Weighted clusters for the spin-1/2 XY model on the J₁–J₂ face-centred cubic lattice, J = (1, 0.6), Δ = 0

Spins 1/2 sit on the infinite J₁–J₂ face-centred cubic lattice. Its 3D cell has one site (A), and A(1,0,0) is A shifted by (1,0,0) cells. Each cell's nine bonds form two symmetry classes:
class 1, J₁ = 1: A–A(1,0,0), A–A(0,1,0), A–A(0,0,1), A–A(1,−1,0), A–A(1,0,1), A–A(0,1,1) (first neighbours, making a connected net)
class 2, J₂ = 0.6: A–A(1,1,1), A–A(1,−1,1), A–A(1,−1,−1) (second neighbours, making separate nets)
H = Σ J (SˣᵢSˣⱼ + SʸᵢSʸⱼ + Δ SᶻᵢSᶻⱼ) counts each bond once, with Δ = 0 and ħ = 1. Bound the ground-state energy per site, e.

Bounds are rounded outwards (lower ones down, upper ones up), and a tiny safety margin can shift even round values. Gaps and percentages come from the printed numbers.

Let t₁, t₂ be the means of ⟨SˣSˣ + SʸSʸ⟩ over each class and z₁, z₂ those of ⟨SᶻSᶻ⟩ over each class. Then e = 6t₁ + 1.8 t₂. One bond splits by its total Sᶻ, with levels −0.5, 0.5, 0 in class 1; −0.3, 0.3, 0 in class 2. Term by term, e ≥ −6 × 0.5 − 3 × 0.3 = −3.9000.

Any state bounds e from above. These repeat a unit along the given cell vectors, perhaps with commuting or disjoint gates on top, so that interval arithmetic can evaluate them on the infinite lattice.
optimized unit | repeated by | e ≤
two unentangled spins | (1,0,0) (0,1,2) (0,1,0) | −0.45 + 10⁻⁶
two spins with 18 commuting gates exp(−iθSᶻSᶻ), one a bond, in local axes | (1,0,0) (0,1,2) (0,1,0) | −0.5203
one 16-site cluster | (3,−1,0) (1,−2,1) (0,2,2) | −0.4920
one 14-site cluster joined by three 4-site and one 2-site gate | (2,−1,1) (1,−1,−2) (0,3,1) | −0.5067

For Anderson's cluster bound, spread one cell's total couplings, 6 for t₁, 1.8 for t₂, 0 for z₁ and 0 for z₂, over the matching terms in a cluster, to make an operator W. Averaged over its symmetry copies, ⟨W⟩ = e in the ground state, so e ≥ λ for its lowest eigenvalue λ. The weights can be tuned, and other terms added with weights that cancel over equivalent places, since neither changes that average. These are six of 50 clusters tried with tuned weights, each the best trade-off of bound and simplicity in its size range, except V, picked as a weaker contrast:
I, a 5-site simplex: A, A(1,0,0), A(0,0,−1), A(1,−1,0), A(0,−1,−1)
II, a 6-site simplex with one of its 38 neighbours: A, A(1,0,0), A(0,0,−1), A(1,−1,0), A(0,−1,−1), A(1,−1,−1), A(−1,−2,−2)
III, a 5-site simplex with four of its 38 neighbours: A, A(1,0,0), A(0,0,−1), A(1,−1,0), A(0,−1,−1), A(1,−1,−1), A(0,−1,0), A(−1,0,−1), A(−1,0,0)
IV, a 6-site simplex with five of its 38 neighbours: A, A(1,0,0), A(0,0,−1), A(1,−1,0), A(0,−1,−1), A(1,−1,−1), A(−1,−2,−2), A(−1,−1,−1), A(0,−2,−1), A(−1,−1,−2), A(0,−2,−2)
V, a class-2 square with eight of its 49 neighbours: A, A(1,1,1), A(2,0,0), A(1,−1,−1), A(0,1,0), A(0,0,−1), A(1,1,0), A(1,−1,0), A(1,0,1), A(1,0,−1), A(2,−1,0), A(2,0,1)
VI, a triangle with eleven of its 34 neighbours: A, A(1,0,0), A(0,−1,−1), A(1,−1,−1), A(0,0,−1), A(1,−1,0), A(−1,0,0), A(0,1,1), A(1,1,1), A(−1,−1,−1), A(0,1,0), A(0,−1,0), A(1,0,1), A(−1,0,−1)

The table has certified lower bounds on e, with the number of free weights in brackets. The gap is from a row's best bound to the best trial state's energy, relative to that energy's magnitude, 0.5203.
cluster | sites | bonds by class | equal weights | tuned weights | added pair terms | added four-site terms | gap | seconds
I | 5 | 8+2 | −0.9001 | −0.9001 (2) | none free | −0.9001 (3) | 73% | 0.1
II | 7 | 12+4 | −0.8595 | −0.7692 (8) | none free | −0.7678 (30) | 48% | 0.6
III | 9 | 21+5 | −0.9534 | −0.7224 (32) | −0.7214 (38) | not run | 39% | 1
IV | 11 | 24+10 | −0.8286 | −0.6736 (8) | none free | −0.6670 (37) | 28% | 6
V | 12 | 24+12 | −0.9803 | none free | none free | none free | 88% | 0.6
VI | 14 | 38+12 | −0.7249 | −0.6445 (38) | −0.6407 (58) | not run | 23% | 57
On VI, tuned weights close 39% of the gap from −0.7249 and added pair terms 1.9%. The 11 sites of IV beat the 12 of V by 0.3133.

Number the sites of II from 1 to 7. Each row's terms share its weight evenly.
for | terms | equal weight | mean in a ground state of that W | tuned weight
t₁ | 1–2, 2–3, 2–4, 2–6 | 2 | −0.167 | 1.554
t₁ | 1–3, 1–4, 3–6, 4–6 | 2 | −0.167 | 1.351
t₁ | 1–5, 3–5, 4–5, 5–6 | 2 | −0.127 | 3.095
t₂ | 1–6, 3–4 | 0.9 | 0.167 | 0.71
t₂ | 2–5 | 0.45 | 0.132 | 0.91
t₂ | 5–7 | 0.45 | −0.329 | 0.18
z₁ | 1–2, 2–3, 2–4, 2–6 | 0 | −0.083 | −0.289
z₁ | 1–3, 1–4, 3–6, 4–6 | 0 | −0.083 | −0.038
z₁ | 1–5, 3–5, 4–5, 5–6 | 0 | −0.047 | 0.327
z₂ | 1–6, 3–4 | 0 | 0.083 | −0.085
z₂ | 2–5 | 0 | 0.048 | −0.147
z₂ | 5–7 | 0 | −0.108 | 0.232
Equal weights let t₂ be −0.329 on 5–7 but 0.167 on the equivalent 1–6. Tuning gives these two terms the weights 0.18 and 0.36, and both means become −0.138 in a mixture of the tuned W's lowest states. For total Sᶻ = 1/2, 3/2, 5/2, 7/2, W's lowest levels are −0.7692, −0.7693, −0.7430, 0.0000. With these rounded weights, interval Cholesky factorization proves W ≥ −0.7693, so e ≥ −0.7693. The table's −0.7692 comes from a separate certificate, with the weights tuned to seven decimals.

The best lower bound is the table's entry for VI with added pair terms, whose certificate isn't printed. So −0.6407 ≤ e ≤ −0.5203, which is 0.0703 to 0.1907 below the unentangled state's −0.45.
uncertified mean | optimum of cluster VI | best trial state | difference × coefficient in e
t₁ | −0.0256 | −0.0159 | 0.0582
t₂ | −0.2707 | −0.2360 | 0.0625
z₁ | −0.0071 | −0.0041 | 0.0000
z₂ | −0.0722 | −0.0154 | 0.0000
The last column adds up to 0.1207, which differs from cluster VI's gap of 0.1204 owing to rounding.

Retuning cluster IV, without added terms, at other values of Δ gives these bounds, beside its uncertified means:
Δ | e ≥ | t₁ | t₂ | z₁ | z₂
−0.6 | −1.1701 | 0.00 | 0.00 | 0.25 | 0.25
−0.4 | −0.7801 | 0.00 | 0.00 | 0.25 | 0.25
−0.2 | −0.6290 | −0.02 | −0.29 | −0.01 | −0.09
0.2 | −0.7267 | −0.04 | −0.25 | −0.02 | −0.09
0.4 | −0.7836 | −0.04 | −0.25 | −0.02 | −0.10
0.8 | −0.9047 | −0.04 | −0.24 | −0.02 | −0.11
Used as a trial state at another Δ, the original ground state has energy e + (6z₁ + 1.8 z₂)(Δ), which can't be below that row's bound. Since e ≤ −0.5203, Δ = 0.8 gives 6z₁ + 1.8 z₂ ≥ (−0.9047 + 0.5203)/0.8 ≥ −0.481 and Δ = −0.2 gives 6z₁ + 1.8 z₂ ≤ (−0.6290 + 0.5203)/(−0.2) ≤ 0.544.